A four-state model of the dipole moment μ_y of H₂SiOH⁺, bounded by hand

H₂SiOH⁺ has a symmetric H₂Si–O unit in the yz plane, with z pointing from Si to O, and H′ turned about z by τ from the +y side. It has Si–H = 1.47 Å, Si–O = 1.59 Å, O–H′ = 0.97 Å, ∠HSiO = 117°, ∠SiOH′ = 131° and τ = 0°. Take the Coulomb Hamiltonian Ĥ of 8 electrons (16 more are frozen) in 8 orbitals: 8a′² 9a′² 2a″² 10a′² of Hartree–Fock (RHF) in cc-pVDZ, and the lowest 4 of the 5 virtual combinations closest to the STO-3G space. A is the dipole moment μ_y, Σqy over all charges q, about the centre of nuclear charge (in D).

Keep only the RHF determinant Φ and the normalized parts 10a′² → 11a′² of ĤΦ, 10a′ → 11a′ of AΦ and 2a″² → 3a″² of ĤΦ. In that order, rounding defines a finite model. With rows separated by semicolons, the energy above Φ's, in 0.01 Eh, is
H = [0, 6, 0, 6; 6, 105, 3, 0; 0, 3, 56, 0; 6, 0, 0, 119],
and A = 1.268 + 0.1B, with
B = [0, 0, 35, 0; 0, 21, 35, 0; 35, 35, 10, 0; 0, 0, 0, 1].
Enclose ⟨B⟩ in the lowest eigenvector ψ of H, whose eigenvalue is E₀. Bounds are rounded outwards.

The bounds on s² and 2sΔ, and the second proof's energy U, are rounded up before they are used. Widths and the percentage come from the printed numbers.

Without its first row and column, H has Gershgorin discs that start at 105 − 3 = 102, 56 − 3 = 53 and 119. By interlacing, its second eigenvalue is at least β = 53. The discs of B give −60 ≤ B ≤ 80. A trial vector with mean energy U and variance σ² is within an angle of ψ whose sine s obeys s² ≤ σ²/(σ² + (β − U)²). If B has mean b and variance Δ² in it, splitting ψ along and across it gives b − 2sΔ − s²(b + 60) ≤ ⟨B⟩ ≤ b + 2sΔ + s²(80 − b).

Φ itself has U = b = 0, σ² = 6² + 6² = 72 and Δ² = 35² = 1225. So s² ≤ 72/(72 + 53²) ≈ 0.0250, 2sΔ ≤ 11.1, and ⟨B⟩ lies in [−13, 14].

First-order perturbation theory gives (1, −6/105, 0/56, −6/119), and 20 times that rounds to v = (20, −1, 0, −1). Then v·v = 402, Hv = (−12, 15, −3, 1) and Bv = (0, −21, 665, −1), so U = −256/402 ≈ −0.636816, σ² = 379/402 − U² ≈ 0.53725, b = 22/402 ≈ 0.055 and Δ² = 442667/402 − b² ≈ 1101. So s² ≤ 0.53725/(0.53725 + 53.637²) ≈ 0.000187, 2sΔ ≤ 0.908, and ⟨B⟩ lies in [−0.9, 1.0].

Correcting each entry but the first by its residual over H_ii − U gives (20, −1 − 14.4/105.6, 3/56.6, −1 − 0.4/119.6), and 5 times that rounds to v = (100, −6, 0, −5). Then v·v = 10061, Hv = (−66, −30, −18, 5) and Bv = (0, −126, 3290, −5), so U = −6445/10061 ≈ −0.640592, σ² = 5605/10061 − U² ≈ 0.14674, b = 781/10061 ≈ 0.078 and Δ² = 10840001/10061 − b² ≈ 1077. So s² ≤ 0.14674/(0.14674 + 53.641²) ≈ 5.10×10⁻⁵, 2sΔ ≤ 0.469, and ⟨B⟩ lies in [−0.40, 0.56].

A second proof needs no gap. If H + λB − L is positive, its mean in ψ gives λ⟨B⟩ ≥ L − E₀ ≥ L − U, with U = −0.6405 from the last v. Each L is just under the lowest eigenvalue of H + λB, found numerically, at the best of 12 round λ of each sign. For λ = 0.01 and L = −0.6415 that matrix is [0.6415, 6, 0.35, 6; 6, 105.8515, 3.35, 0; 0.35, 3.35, 56.7415, 0; 6, 0, 0, 119.6515]. Eliminating from the last row up, exactly but shown rounded, leaves [0.34063, 6, 0.35; 6, 105.8515, 3.35; 0.35, 3.35, 56.7415], then [0.33847, 5.97934; 5.97934, 105.65372], and finally 0.33847 − 5.97934²/105.65372 ≈ 7×10⁻⁵. All pivots are positive, so ⟨B⟩ ≥ (−0.6415 + 0.6405)/0.01 = −0.1.

For λ = −0.01 and L = −0.6469 that matrix is [0.6469, 6, −0.35, 6; 6, 105.4369, 2.65, 0; −0.35, 2.65, 56.5469, 0; 6, 0, 0, 119.6369]. Eliminating from the last row up, exactly but shown rounded, leaves [0.34599, 6, −0.35; 6, 105.4369, 2.65; −0.35, 2.65, 56.5469], then [0.34382, 6.0164; 6.0164, 105.31271], and finally 0.34382 − 6.0164²/105.31271 ≈ 0.0001. All pivots are positive, so ⟨B⟩ ≤ (−0.6469 + 0.6405)/(−0.01) = 0.64.

The second proof's interval is 1.3 times narrower than the first proof's best. Together they put ⟨B⟩ in [−0.1, 0.56], and this model's ⟨A⟩ in [1.258, 1.324] D. Diagonalization (uncertified) gives E₀ = −0.6422, a second eigenvalue of 55.8 against β = 53, and ⟨B⟩ = 0.268, of whose size the width is 246%. With all ¹A′ states of these orbitals, ⟨A⟩ would be 1.25; the bounds cover neither the truncation nor the rounding.